Which solvable potential comes closest to a stretched-exponential well?

In the continuum in three dimensions, H = −∇² + V(r) (ħ = 1, mass ½), with V(r) = −e^(−√r). With n radial nodes, bound the levels (n = 0, ℓ = 0), (n = 0, ℓ = 1) and (n = 1, ℓ = 0) by pointwise comparison with solvable potentials. Errors, in brackets, are relative to the binding energy.

Bounds are rounded outwards (lower ones down, upper ones up). Errors and the gap come from the printed numbers.

Let U be V plus the centrifugal term. If U − W ≥ c everywhere, min–max puts each level above c plus W's level, and U − W ≤ c puts it below. Each c is proved in interval arithmetic, for rounded parameters. Only some of the forms tried are listed. On each side the last is the best, leaving aside any that barely improves on a simpler one. Errors are measured from the middle of the node count's interval.

For n = 0, ℓ = 0, U = −e^(−√r), and a validated node count gives −0.05798 < E < −0.05797.
- The Coulomb form, W = s(s − 1)/r² − b/r, has the level −b²/(2n + 2s)². With s = 1 and b = 0.528: W = −0.528/r and U − W ≥ −0.00342, tightest at r ≈ 3.8. Adding −(0.528/2)² ≈ −0.06970 gives E ≥ −0.0732 (26%).
- The Pöschl–Teller form, W = α²s(s − 1)/sinh²(αr) − α²b(b + 1) sech²(αr), has the level −α²(b − s − 2n)² if b > s + 2n. With α = 0.26, s = 0.86 and b = 1.4: W = −0.00813904/sinh²(0.26r) − 0.227136 sech²(0.26r) and U − W ≥ −0.04819, tightest at r ≈ 1.3 and 6.3. Adding −(0.26·0.54)² ≈ −0.019712 gives E ≥ −0.0680 (17%).
- From below, the search found no gain from moving s away from 1 in the Coulomb form.
- Pöschl–Teller, with α = 0.17, s = 1 and b = 2.21: W = −0.20501949 sech²(0.17r) and U − W ≤ 0.00038, tightest at r ≈ 4.8 and ∞. Adding −(0.17·1.21)² ≈ −0.04231 gives E ≤ −0.0419 (28%).
- Kratzer, with s = 1.32 and b = 0.755: W = 0.4224/r² − 0.755/r and U − W ≤ 0.02901, tightest at r ≈ 2.2 and 9.9. Adding −(0.755/2.64)² ≈ −0.08179 gives E ≤ −0.0527 (9.1%).
- The trigonometric Rosen–Morse form, W = s(s − 1)α²/sin²(αr) − bα cot(αr), has the level −b²/(2n + 2s)² + α²(n + s)² inside a wall at π/α. With α = 0.081, s = 1.25 and b = 0.661: W = 0.0020503125/sin²(0.081r) − 0.053541 cot(0.081r) and U − W ≤ 0.00609, tightest at r ≈ 1.7 and 7.4. Adding 0.10125² − (0.661/2.5)² ≈ −0.05966 gives E ≤ −0.0535 (7.7%).
The gap is 25%. This is how far the two best curves lie from U:
r | 1.3 | 2.9 | 5.4 | 9.2 | 14
probability inside r | 2% | 15% | 49% | 85% | 98%
Pöschl–Teller, below | 0.0001 | 0.0127 | 0.0013 | 0.0078 | 0.0251
trigonometric Rosen–Morse, above | 0.0049 | 0.0024 | 0.0009 | 0.0007 | 0.0073

For n = 0, ℓ = 1, U = −e^(−√r) + 2/r², and a validated node count gives −0.004800 < E < −0.004799.
- Pöschl–Teller, with α = 0.1, s = 1.41 and b = 1.99: W = 0.005781/sinh²(0.1r) − 0.059501 sech²(0.1r) and U − W ≥ −0.002712, tightest at r ≈ 6.1 and 18. Adding −(0.1·0.58)² ≈ −0.003364 gives E ≥ −0.00608 (27%).
- The Eckart form, W = s(s − 1)α²/sinh²(αr) − bα coth(αr), has the level −b²/(2n + 2s)² − α²(n + s)² if b > 2α(n + s)². With α = 0.056, s = 2 and b = 0.744: W = 0.006272/sinh²(0.056r) − 0.041664 coth(0.056r) and U − W ≥ 0.041645, tightest at r ≈ 11 and ∞. Adding −(0.744/4)² − 0.112² ≈ −0.047140 gives E ≥ −0.00550 (15%).
- Pöschl–Teller, with α = 0.098, s = 2 and b = 2.49: W = 0.019208/sinh²(0.098r) − 0.0834597204 sech²(0.098r) and U − W ≤ 0.000183, tightest at r ≈ 12 and 77. Adding −(0.098·0.49)² ≈ −0.002306 gives E ≤ −0.00212 (56%).
- Kratzer, with s = 2.1 and b = 0.682: W = 2.31/r² − 0.682/r and U − W ≤ 0.023456, tightest at r ≈ 13. Adding −(0.682/4.2)² ≈ −0.026368 gives E ≤ −0.00291 (39%).
- Eckart, with α = 0.06, s = 2.21 and b = 0.893: W = 0.00962676/sinh²(0.06r) − 0.05358 coth(0.06r) and U − W ≤ 0.053781, tightest at r ≈ 13 and 72. Adding −(0.893/4.42)² − 0.1326² ≈ −0.058401 gives E ≤ −0.00462 (3.7%).

For n = 1, ℓ = 0, U = −e^(−√r), and a validated node count gives −0.003343 < E < −0.003342.
- Eckart, with α = 0.049, s = 1 and b = 0.714: W = −0.034986 coth(0.049r) and U − W ≥ 0.03461, tightest at r ≈ 8.8 and 40. Adding −(0.714/4)² − 0.098² ≈ −0.041466 gives E ≥ −0.00686 (105%).
- Eckart, with α = 0.048, s = 1.29 and b = 0.739: W = 0.0008619264/sinh²(0.048r) − 0.035472 coth(0.048r) and U − W ≤ 0.035544, tightest at r ≈ 20 and ∞. Adding −(0.739/4.58)² − 0.10992² ≈ −0.038117 gives E ≤ −0.00257 (23%).

By these comparisons, the step from (n = 0, ℓ = 1) up to (n = 1, ℓ = 0) is between −0.0023 and 0.0030, which leaves their order open.